Pair binding on a seven-site cluster with 11 bonds in the repulsive Hubbard model, over a range of U

The seven sites have one orbital each, and the 11 bonds are 1–2–3–4–5–6, 1–4, 2–4, 2–5, 3–6, 3–7 and 5–7. The Hamiltonian is H = −t Σ hᵢⱼ + U Σ nᵢ↑nᵢ↓, where hᵢⱼ = Σσ (c†ᵢσ cⱼσ + h.c.) hops along a bond. Here t = 1, so energies are in units of t.

E(N) is the lowest energy of this finite model with N electrons, and Δ = E(8) + E(6) − 2E(7) is negative when a pair binds. What is its sign throughout 1 ≤ U ≤ 2?

Lower bounds are rounded down, intervals where Δ's sign is proved are rounded inwards, and those that contain a change of sign outwards. Percentages come from the printed intervals.

The one-electron levels are −3.394, −1.126, 0 (twice), 0.757, 1 and 2.763, so seven free electrons leave an open shell, with three in the two orbitals at 0. Values on a grid prove nothing in between, but each E is a minimum of functions linear in U, and so is concave. It therefore lies above the chord through any two lower bounds, between their points, and below the straight line ⟨H(U)⟩ of any one trial state, whose slope is that state's number of doubly occupied sites. The lower bounds below come from verified Cholesky factorizations (the numbers of multiplets are 1225 for N = 6, 1225 for N = 7 and 1225 for N = 8; 4.1 s in all), and the lines from the lowest state at each point, rounded upwards.

U | E(6) ≥ | line above E(6) | E(7) ≥ | line above E(7) | E(8) ≥ | line above E(8)
1 | −8.0702 | −8.934 + 0.864U | −7.3027 | −8.9505 + 1.648U | −6.5347 | −8.9569 + 2.4224U
1.2 | −7.9013 | −8.8918 + 0.8256U | −6.9767 | −8.9108 + 1.6119U | −6.0536 | −8.9192 + 2.3881U
1.3 | −7.8197 | −8.8687 + 0.8071U | −6.8164 | −8.8882 + 1.5938U | −5.8157 | −8.8976 + 2.3708U
1.4 | −7.7399 | −8.8443 + 0.789U | −6.6580 | −8.8636 + 1.5756U | −5.5795 | −8.874 + 2.3533U
1.5 | −7.6618 | −8.8188 + 0.7714U | −6.5013 | −8.8371 + 1.5573U | −5.3451 | −8.8483 + 2.3356U
1.65 | −7.5481 | −8.7785 + 0.7458U | −6.2698 | −8.7934 + 1.5296U | −4.9967 | −8.8057 + 2.3086U
1.8 | −7.4381 | −8.7359 + 0.7211U | −6.0425 | −8.7447 + 1.5013U | −4.6525 | −8.7579 + 2.2809U
1.83 | −7.4165 | −8.7271 + 0.7163U | −5.9976 | −8.7344 + 1.4956U | −4.5842 | −8.7477 + 2.2752U
1.84 | −7.4094 | −8.7242 + 0.7147U | −5.9866 | −7.9313 + 1.057U | −4.5614 | −8.7442 + 2.2733U
2 | −7.2970 | −8.6761 + 0.6896U | −5.8202 | −7.8676 + 1.0238U | −4.2544 | −7.9449 + 1.8453U

The lines above E(7) from U = 1.84 and 2 meet at U ≈ 1.91867, at a height of −5.9033. The rival chord, under the mean of E(6) and E(8), is at −5.8823 there and clears both ends too, so Δ > 0 on that whole interval. Between U = 2 and 1.84, the chord under the mean of E(6) and E(8) minus the line −7.8676 + 1.0238U above E(7) goes from 0.0443 to −0.001592, which gives Δ > 0 from 2 down to 1.846. Between U = 1.83 and 1.84, the chord under E(7) minus the line −8.7374 + 1.49575U above the mean of E(6) and E(8) goes from 0.0025775 to −0.00138, which gives Δ < 0 from 1.83 up to 1.836. The points were chosen one at a time, each near the middle of a stretch that was still open, skipping any where Δ is numerically near 0 at both ends. Using every interval's chords and the lines from its two ends, they decide this much:

point added | proved | share of the range left open
1 and 2 | Δ > 0 on (1, 1.0004) and (1.912, 2) | 91%
1.5 | Δ > 0 on (1, 1.001) and (1.8974, 2); Δ < 0 on (1.4595, 1.5104) | 85%
1.2 | Δ > 0 on (1, 1.0021) and (1.8974, 2); Δ < 0 on (1.175, 1.2261) and (1.4359, 1.5104) | 77%
1.8 | Δ > 0 on (1, 1.0021) and (1.8634, 2); Δ < 0 on (1.175, 1.2261), (1.4359, 1.5827) and (1.7083, 1.8066) | 57%
1.3 | Δ > 0 on (1, 1.0021) and (1.8634, 2); Δ < 0 on (1.175, 1.3828), (1.4091, 1.5827) and (1.7083, 1.8066) | 38%
1.65 | Δ > 0 on (1, 1.0021) and (1.8634, 2); Δ < 0 on (1.175, 1.3828) and (1.4091, 1.8066) | 26%
1.84 | Δ > 0 on (1, 1.0021) and (1.8377, 2); Δ < 0 on (1.175, 1.3828) and (1.4091, 1.8259) | 21%
1.4 | Δ > 0 on (1, 1.0021) and (1.8377, 2); Δ < 0 on (1.175, 1.8259) | 18%
1.83 | Δ > 0 on (1, 1.0021) and (1.8377, 2); Δ < 0 on (1.175, 1.8365) | 17%

Δ changes sign somewhere in 1.0021 ≤ U ≤ 1.1750. Δ changes sign somewhere in 1.8365 ≤ U ≤ 1.8377. Repulsion alone thus binds a pair here: at U = 1.8, two copies of the cluster gain at least 0.0052 (in units of t) by holding 6 and 8 electrons instead of 7 each.